The first electron miniband of a GaAs/AlGaAs superlattice with three layers in 14.5 nm

At zero in-plane momentum, an electron's envelope u(z) has H = −(d/dz) p (d/dz) + V, with p = (38.1/m) meV nm² for a relative mass m. These model layers repeat without end:

layer | material | d (nm) | V (meV) | m
1 | Al0.2Ga0.8As | 2.5 | 165 | 0.084
2 | GaAs | 10 | 0 | 0.067
3 | Al0.1Ga0.9As | 2 | 85 | 0.075

Enclose miniband 1 for all Bloch vectors, in meV.

All bounds are rounded outwards (lower ones down, upper ones up). Widths, gaps and percentages come from the printed bounds.

A free (Neumann) cut lets u jump, so it can only lower the levels. A hard (Dirichlet) one forces u = 0, and can only raise them. Neither leaves any dependence on the Bloch vector. Cutting all three interfaces leaves boxes with levels V + p(jπ/d)², from j = 0 if free and j = 1 if hard. Here p ≈ 453.6, 568.7, 508 and pπ²/d² ≈ 716, 56.1, 1253. Rounded outwards, the free levels start 0, 56 and the hard ones 57, 225.

Each level is certified by a count. A layer's solution with end values u and w gives ⟨H − E⟩ = a(u² + w²) − 2buw, where q = √(|E − V|/p), a = pq cot qd and b = pq/sin qd (hyperbolic if E < V). Adding these forms gives an exact Schur complement, a cyclic matrix in which neighbouring interfaces couple by −b (the last by +b if u is antiperiodic). So the levels below E number Σ ⌊qd/π⌋, over layers with E > V, plus that matrix's negative pivots (Wittrick–Williams).

By Floquet theory the bottom of miniband 1 is the first periodic level. At E = 22.3, with p and q unrounded in the later columns:

layer | E − V | q | qd | a | b
1 | −142.7 | 0.5609 | 1.402 | 287.20 | 133.26
2 | 22.3 | 0.1980 | 1.980 | −48.88 | 122.76
3 | −62.7 | 0.3513 | 0.703 | 294.49 | 234.24

From the interface before layer 1, the diagonal is 581.69, 238.32, 245.61 and the corner entry −234.24. These rounded entries have pivots 582, 208, 1.5, of the same signs as the exact ones, so the count is 0 + 0 = 0 and the bottom is above 22.3.

The top of miniband 1 is the first antiperiodic level. At E = 29.2:

layer | E − V | q | qd | a | b
1 | −135.8 | 0.5472 | 1.368 | 282.60 | 135.15
2 | 29.2 | 0.2266 | 2.266 | −107.49 | 167.81
3 | −55.8 | 0.3314 | 0.663 | 290.15 | 236.31

From the interface before layer 1, the diagonal is 572.75, 175.11, 182.66 and the corner entry 236.31. These rounded entries have pivots 573, 143, −2.5, of the same signs as the exact ones, so the count is 0 + 1 = 1 and the top is below 29.2.

Bisecting on the same count gives the levels for each choice of cut:

cut at | bottom ≥ | top ≤ | excess over the last row's width | time
every interface | 0 | 57 | 743% | –
middle of layer 1 only | 21.61 | 29.74 | 20% | 44 ms on average
middle of layer 2 only | 22.0 | 83.4 | 808% | –
middle of layer 3 only | 17.4 | 32.8 | 128% | –
no cut | 22.36 | 29.12 | – | 26 ms

The free cut in layer 1 loses about 0.75 at the bottom. Adding γu² just after it and subtracting γu² just before it changes nothing in the uncut crystal, but makes the bound 22.17 at γ = 37, 22.36 at γ = 74 and 21.09 at γ = 150 meV nm. These γ are chosen from the uncut crystal's edge state, as about half, once and twice its p(du/dz)/u ≈ 73.8 there.

With no cut, the bottom is also at most 22.37 and the top at least 29.11, so the width lies in [6.74, 6.76]. Miniband 2 starts in [84.66, 84.67], so the gap above lies in [55.54, 55.56].